Matching powers in a factorization for a sextic double well

(a) A particle on the line has H = −d²/dx² + V with V = x⁶/4 − x⁴/2 + x³ − x²/4 − x (ħ²/2m = 1). E₀ is its lowest energy. Choose the factorization so as to cancel as much of V as possible. Does it give E₀ exactly?
(b) As in (a), with V = 9x⁶/4 − 3x⁴/2 + 3x³ − 13x²/4 − x.
(c) As in (a), with V = 9x⁶ − 3x⁴ + 6x³ − 31x²/4 − x.

Bounds are rounded outwards (lower ones down, upper ones up). Gaps and percentages come from the rounded numbers as printed.

(a) For real W(x), integrating ‖ψ′ + Wψ‖² by parts gives H = A†A + U, with A = d/dx + W and U = V + W′ − W². As A†A ≥ 0, E₀ ≥ inf U, and a number lies under U if the difference can be written with no negative term. Take W = ax³ + bx² + kx + s, and cancel the coefficients in U of
  x⁶: 1/4 − a² = 0, take a = 1/2
  x⁵: −2ab = −b = 0, so b = 0
  x⁴: −2ak − b² − 1/2 = −k − 1/2 = 0, so k = −1/2
  x³: −2as − 2bk + 1 = 1 − s = 0, so s = 1

With W = x³/2 − x/2 + 1,
  W′ = 3x²/2 − 1/2 and W² = x⁶/4 − x⁴/2 + x³ + x²/4 − x + 1
  U = x² − 3/2
  U + 3/2 = x² ≥ 0
so E₀ ≥ −3/2 = −1.5, though not with equality, as U isn't constant.

It pays to cancel less. For W = x³/3 + 1/2,
  W′ = x² and W² = x⁶/9 + x³/3 + 1/4
  U = 5x⁶/36 − x⁴/2 + 2x³/3 + 3x²/4 − x − 1/4
  U + 21/40 = (x − 1/2)²[(5/36)(x² + x/2 − 21/10)² + (11/72)(x + 19/11)² + 1/880] + (1/64)(x + 1/3)² + 17/2880 ≥ 0
so E₀ ≥ −21/40 > −0.53.

Upper bound. The mean energy of any trial state is at least E₀. Take ψ = φ = e^(−(x + 1/2)²/2), so that ψ′/φ = −x − 1/2. Averaging over the normalized φ², x is Gaussian with mean −1/2 and variance 1/2, so ⟨x⟩ = −1/2, ⟨x²⟩ = 3/4, ⟨x³⟩ = −7/8, ⟨x⁴⟩ = 25/16 and ⟨x⁶⟩ = 331/64. Then
  kinetic = ⟨x² + x + 1/4⟩ = 3/4 − 1/2 + 1/4 = 1/2
  potential = ⟨x⁶/4 − x⁴/2 + x³ − x²/4 − x⟩ = 331/256 − 25/32 − 7/8 − 3/16 + 1/2 = −13/256
and E₀ ≤ 1/2 − 13/256 = 115/256 < 0.45.

So −0.53 ≤ E₀ ≤ 0.45, a gap of 42% of the zero-point energy (2.31). Numerically (uncertified) E₀ ≈ 0.089. On the same scale the lower bounds −1.50 and −0.53 miss it by 69% and 27%, and the upper by 16%.

(b) Take W = ax³ + bx² + kx + s, and cancel the coefficients in U of
  x⁶: 9/4 − a² = 0, take a = 3/2
  x⁵: −2ab = −3b = 0, so b = 0
  x⁴: −2ak − b² − 3/2 = −3k − 3/2 = 0, so k = −1/2
  x³: −2as − 2bk + 3 = 3 − 3s = 0, so s = 1

With W = 3x³/2 − x/2 + 1,
  W′ = 9x²/2 − 1/2 and W² = 9x⁶/4 − 3x⁴/2 + 3x³ + x²/4 − x + 1
  U = x² − 3/2
  U + 3/2 = x² ≥ 0
so E₀ ≥ −3/2 = −1.5, though not with equality, as U isn't constant.

It pays to cancel less. For W = 3x³/2 − 3x/4 + 1/2,
  W′ = 9x²/2 − 3/4 and W² = 9x⁶/4 − 9x⁴/4 + 3x³/2 + 9x²/16 − 3x/4 + 1/4
  U = 3x⁴/4 + 3x³/2 + 11x²/16 − x/4 − 1
  U + 41/40 = 3x⁴/4 + 3x³/2 + 11x²/16 − x/4 + 1/40 = (3/4)(x² + x − 1/6)² + 3x²/16 + 1/240 ≥ 0
so E₀ ≥ −41/40 > −1.03.

Upper bound. Take ψ = φ = e^(−2(x + 3/4)²), so that ψ′/φ = −4x − 3. Averaging over the normalized φ², x is Gaussian with mean −3/4 and variance 1/8, so ⟨x⟩ = −3/4, ⟨x²⟩ = 11/16, ⟨x³⟩ = −45/64, ⟨x⁴⟩ = 201/256 and ⟨x⁶⟩ = 4899/4096. Then
  kinetic = ⟨16x² + 24x + 9⟩ = 11 − 18 + 9 = 2
  potential = ⟨9x⁶/4 − 3x⁴/2 + 3x³ − 13x²/4 − x⟩ = 44091/16384 − 603/512 − 135/64 − 143/64 + 3/4 = −34085/16384
and E₀ ≤ 2 − 34085/16384 = −1317/16384 < −0.08.

So −1.03 ≤ E₀ ≤ −0.08, a gap of 22% of the zero-point energy (4.41). Numerically (uncertified) E₀ ≈ −0.718. On the same scale the lower bounds −1.50 and −1.03 miss it by 18% and 7.1%, and the upper by 14%.

(c) Take W = ax³ + bx² + kx + s, and cancel the coefficients in U of
  x⁶: 9 − a² = 0, take a = 3
  x⁵: −2ab = −6b = 0, so b = 0
  x⁴: −2ak − b² − 3 = −6k − 3 = 0, so k = −1/2
  x³: −2as − 2bk + 6 = 6 − 6s = 0, so s = 1

With W = 3x³ − x/2 + 1,
  W′ = 9x² − 1/2 and W² = 9x⁶ − 3x⁴ + 6x³ + x²/4 − x + 1
  U = x² − 3/2
  U + 3/2 = x² ≥ 0
so E₀ ≥ −3/2 = −1.5, though not with equality, as U isn't constant.

It pays to cancel less. For W = 3x³ − 5x/8 + 3/4,
  W′ = 9x² − 5/8 and W² = 9x⁶ − 15x⁴/4 + 9x³/2 + 25x²/64 − 15x/16 + 9/16
  U = 3x⁴/4 + 3x³/2 + 55x²/64 − x/16 − 19/16
  U + 6/5 = 3x⁴/4 + 3x³/2 + 55x²/64 − x/16 + 1/80 = (3/4)(x² + x)² + (7/64)(x − 2/7)² + 1/280 ≥ 0
so E₀ ≥ −6/5 = −1.2.

Upper bound. Take ψ = φ = e^(−5(x + 1/2)²/2), so that ψ′/φ = −5x − 5/2. Averaging over the normalized φ², x is Gaussian with mean −1/2 and variance 1/10, so ⟨x⟩ = −1/2, ⟨x²⟩ = 7/20, ⟨x³⟩ = −11/40, ⟨x⁴⟩ = 97/400 and ⟨x⁶⟩ = 379/1600. Then
  kinetic = ⟨25x² + 25x + 25/4⟩ = 35/4 − 25/2 + 25/4 = 5/2
  potential = ⟨9x⁶ − 3x⁴ + 6x³ − 31x²/4 − x⟩ = 3411/1600 − 291/400 − 33/20 − 217/80 + 1/2 = −3933/1600
and E₀ ≤ 5/2 − 3933/1600 = 67/1600 < 0.05.

So −1.20 ≤ E₀ ≤ 0.05, a gap of 21% of the zero-point energy (6.01). Numerically (uncertified) E₀ ≈ −1.015. On the same scale the lower bounds −1.50 and −1.20 miss it by 8.1% and 3.1%, and the upper by 18%.